Moments of a positive wave function for a sextic potential in three dimensions

(a) A particle in three dimensions has H = −∇² + V with V = r⁶ − 4r⁴ − r² (ħ²/2m = 1). E₀ is its lowest energy with angular momentum ℓ = 1. Enclose E₀ by the method of Handy and Bessis, with no trial state.
(b) As in (a), with V = r⁶ − 4r⁴ − 10r².

Bounds are rounded outwards (lower ones down, upper ones up). Gaps and percentages come from the rounded numbers as printed.

(a) Writing ψ = rYf(r), with Y a spherical harmonic, makes f a radial function in 5 dimensions, with ∇²f = f″ + 4f′/r and weight r⁴.

The lowest eigenfunction f is positive, so μₙ = (r²ⁿ e^(r² − r⁴/4), f) are moments of a positive measure; set μ₀ = 1. Moving H onto the test function gives Eμₙ = (H(r²ⁿ e^(r² − r⁴/4)), f), which fixes each next moment.

Eμ₀ = 2μ₁ − 10μ₀ gives μ₁ = (E + 10)/2. Now μ₁ ≥ 0, that is E ≥ −10.

Eμ₁ = −10μ₀ − 18μ₁ + 6μ₂ gives μ₂ = (E² + 28E + 200)/12. By Cauchy–Schwarz, μ₀μ₂ − μ₁² ≥ 0, that is −E² − 16E − 50 ≥ 0. Its real zeros are near −11.7 and −4.2583. It is negative for E ≥ −4.25, so E₀ < −4.25.

Eμ₂ = −28μ₁ − 26μ₂ + 10μ₃ gives μ₃ = (E³ + 54E² + 1096E + 6880)/120. By Cauchy–Schwarz, μ₁μ₃ − μ₂² ≥ 0, that is −E⁴ − 44E³ − 506E² − 1240E + 3200 ≥ 0. Its real zeros are near −27.3, −11.5, −6.715 and 1.52. It is negative on [−10, −6.8], so E₀ > −6.8.

So −6.80 ≤ E₀ ≤ −4.25, a gap of 35% of the height above the bottom of the well (7.27). Numerically (uncertified) E₀ ≈ −4.936. On the same scale the lower bounds −10.00 and −6.80 miss it by 70% and 26%, and the upper by 9.4%.

(b) Eμ₀ = −10μ₀ − 7μ₁ gives μ₁ = (−E − 10)/7. Now μ₁ ≥ 0, that is E ≤ −10.

Eμ₁ = −10μ₀ − 18μ₁ − 3μ₂ gives μ₂ = (E² + 28E + 110)/21. By Cauchy–Schwarz, μ₀μ₂ − μ₁² ≥ 0, that is 2E² + 68E + 235 ≥ 0. Its real zeros are near −30.096 and −3.90. It is negative on [−30, −10], so E₀ < −30.

Eμ₂ = −28μ₁ − 26μ₂ + μ₃ gives μ₃ = (E³ + 54E² + 754E + 2020)/21. By Cauchy–Schwarz, μ₁μ₃ − μ₂² ≥ 0, that is −2E⁴ − 124E³ − 2443E² − 17420E − 36350 ≥ 0. Its real zeros are near −31.19457, −18.3, −8.92 and −3.57. It is negative for E ≤ −31.195, so E₀ > −31.195.

Eμ₃ = −54μ₂ − 34μ₃ + 5μ₄ gives μ₄ = (E⁴ + 88E³ + 2644E² + 29168E + 74620)/105. By Cauchy–Schwarz, μ₂μ₄ − μ₃² ≥ 0, that is −2E⁶ − 212E⁵ − 8451E⁴ − 157240E³ − 1375608E² − 4966480E − 6096900 ≥ 0. Its real zeros are near −35.2, −31.04654, −18.1, −15.2, −3.58 and −2.83. It is negative on [−31.046, −30], so E₀ < −31.046.

So −31.195 ≤ E₀ ≤ −31.046, a gap of 1.5% of the height above the bottom of the well (10.1). Numerically (uncertified) E₀ ≈ −31.1026. On the same scale the lower bound misses it by 0.91%, and the upper bounds −10.000, −30.000 and −31.046 by 209%, 11% and 0.56%.